First hole band in a continuum model of twisted bilayer WSe₂ at 4.5°

Take a moiré period of 4.2 nm and a mass of 0.43 mₑ, rounded so that a wave p = (h, j), in reciprocal vectors 60° apart, costs 264|p|² = 264(h² + hj + j²) meV. Summing over g = (1, 0), (−1, 1), (0, −1), and with illustrative couplings, one valley's holes see −10 Σ cos(g·r + 75°) in layer 1 and −10 Σ cos(g·r − 75°) in layer 2. Tunnelling out of layer 2 multiplies by −24 Σ exp(iq·r), over q = (−1/3, −1/3), (2/3, −1/3), (−1/3, 2/3). Bloch vector k has p = k + G + K in layer 1 and k + G − K in layer 2, with K = (1/3, 1/3). G is any reciprocal vector. With bands E₁(k) ≤ E₂(k) ≤ …, bound the first one's width W and the gap Δ = min E₂ − max E₁, and test whether the band is topological.

Bounds not marked as approximate are rounded outwards (lower ones down, upper ones up), scaled squared distances up and margins down. Percentages and bounds on W and Δ come from the printed numbers.

The potential is at least −21.3 and the tunnelling at most 72 in norm, so H ≥ 264|p|² − 93.3. Using that on the waves beyond a cutoff, in the Schur complement, gives a lower matrix to set against Ritz's. At Γ and ±K, combine each wave with its turns by 120°, which takes (1, 0) to (−1, 1), and by 240°, weighted by 1, ωᵐ and ω²ᵐ, with ω = exp(2πi/3). H conserves this rotation index m, and the waves with |p|² ≤ 1/3 give these small matrices:

k | m | layer: diagonal entry | size of coupling | lowest level ≤ | with more waves
Γ | 0 | 1: 88 − 10 cos 75° ≈ 85.41; 2: 88 − 10 cos 75° ≈ 85.41 | 48 | 37.5 | [35.0, 35.1]
Γ | 1 | 1: 88 − 10 cos 195° ≈ 97.66; 2: 88 − 10 cos 195° ≈ 97.66 | 24 | 73.7 | [69.5, 69.6]
Γ | 2 | 1: 88 − 10 cos 315° ≈ 80.93; 2: 88 − 10 cos 315° ≈ 80.93 | 24 | 57.0 | [55.8, 55.9]
K | 0 | 1: 88 − 10 cos 75° ≈ 85.41; 2: 0 | 24√3 | −16.8 | [−18.3, −18.2]
K | 1 | 1: 88 − 10 cos 315° ≈ 80.93 | – | 81.0 | [74.7, 74.8]
K | 2 | 1: 88 − 10 cos 195° ≈ 97.66 | – | 97.7 | [90.0, 90.1]

Inversion with the layers swapped gives −K the levels of K, with the same m. In the whole zone |k| ≤ 1/√3, and one lower matrix serves for all levels below 76 if the omitted waves lie higher:

waves | omitted waves at least | upper − lower for E₁ and E₂ at the corners
24 | 264(√(13/3) − 1/√3)² − 93.3 ≈ 504 | up to about 0.064
42 | 264(√(19/3) − 1/√3)² − 93.3 ≈ 900 | up to about 0.00023

The symmetry k → −k, the rotations and a mirror with complex conjugation leave 1/12 of the zone, a triangle with corners Γ = (0, 0), M = (1/2, 0) and K = (1/3, 1/3). Cut it into cells, and let μ ≤ E₁ be the lower matrix's least eigenvalue. For any point c, μ − 264|k − c|² is concave in k, so its least value at the corners bounds the whole cell. With rounded entries, four triangles give E₁ ≥ −19.2:

corners | μ there | c | 264 × squared distance to c | least difference
Γ, M, (1/6, 1/6) | 35.0, −10.6, −1.6 | (0.4, 0.04) | 46.9, 2.1, 10.9 | −12.7
(1/6, 1/6), (1/3, 1/12), K | −1.6, −8.3, −18.3 | (0.33, 0.28) | 15.4, 10.1, 0.9 | −19.2
(1/3, 1/12), (5/12, 1/6), K | −8.3, −14.9, −18.3 | (0.33, 0.28) | 10.1, 2.8, 0.9 | −19.2
(1/3, 1/12), M, (5/12, 1/6) | −8.3, −10.6, −14.9 | (0.43, 0.15) | 5.4, 4.5, 0.1 | −15.1

From above, freeze each cell's lowest state at its centre. Its energy is convex in k, so the corners prove E₁ ≤ 44.2:

corners | frozen state's energy there
Γ, (1/4, 0), (1/12, 1/12) | 44.2, 7.3, 19.9
(1/12, 1/12), (1/4, 0), (1/6, 1/6) | 19.4, 7.7, 0.2
(1/6, 1/6), M, K | 0.3, −3.0, −15.0
(1/4, 0), M, (1/6, 1/6) | 5.7, −8.3, 3.4

E₂ is bounded from below like E₁, after adding to the lower matrix a large multiple of the projector on the centre's lowest state, which has rank one. Conversely, E₁ ≤ −18.210 at K, E₁ ≥ 35.075 at Γ and E₂ ≤ 35.833 at M, so Δ ≤ 0.758 and W ≥ 53.285. The slack is the distance to that, as a share of it. Now bisect the worst cell repeatedly, each half keeping its parent's bound if that is better. Here the corner values and distances aren't rounded.

triangles, at most | min E₁ ≥ | max E₁ ≤ | min E₂ ≥ | W ≤ | slack | time
4 | −18.9 | 44.2 | 30.3 | 63.1 | 18% | 62 ms
16 | −18.217 | 35.083 | 35.787 | 53.300 | 0.028% | 0.3 s

So 53.285 ≤ W ≤ 53.300 and 0.704 ≤ Δ ≤ 0.758 meV. The band is isolated, with Δ/W ≥ 0.013, and has m = 0, 0 and 0 at Γ, K and −K. Up to sign, their sum is the Chern number modulo 3, so that is a multiple of 3, perhaps zero.

As the tunnelling varies from its 24 meV, these are the lowest state's m and the least margin by which it lies below the next:

tunnelling | Γ | K | −K
2 | 2, by 2.5 | 0, by 81 | 0, by 81
5 | 0, by 0.70 | 0, by 81 | 0, by 81
12 | 0, by 8.1 | 0, by 84 | 0, by 84
30 | 0, by 26 | 0, by 98 | 0, by 98

So bands 1 and 2 touch at Γ between 2 and 5.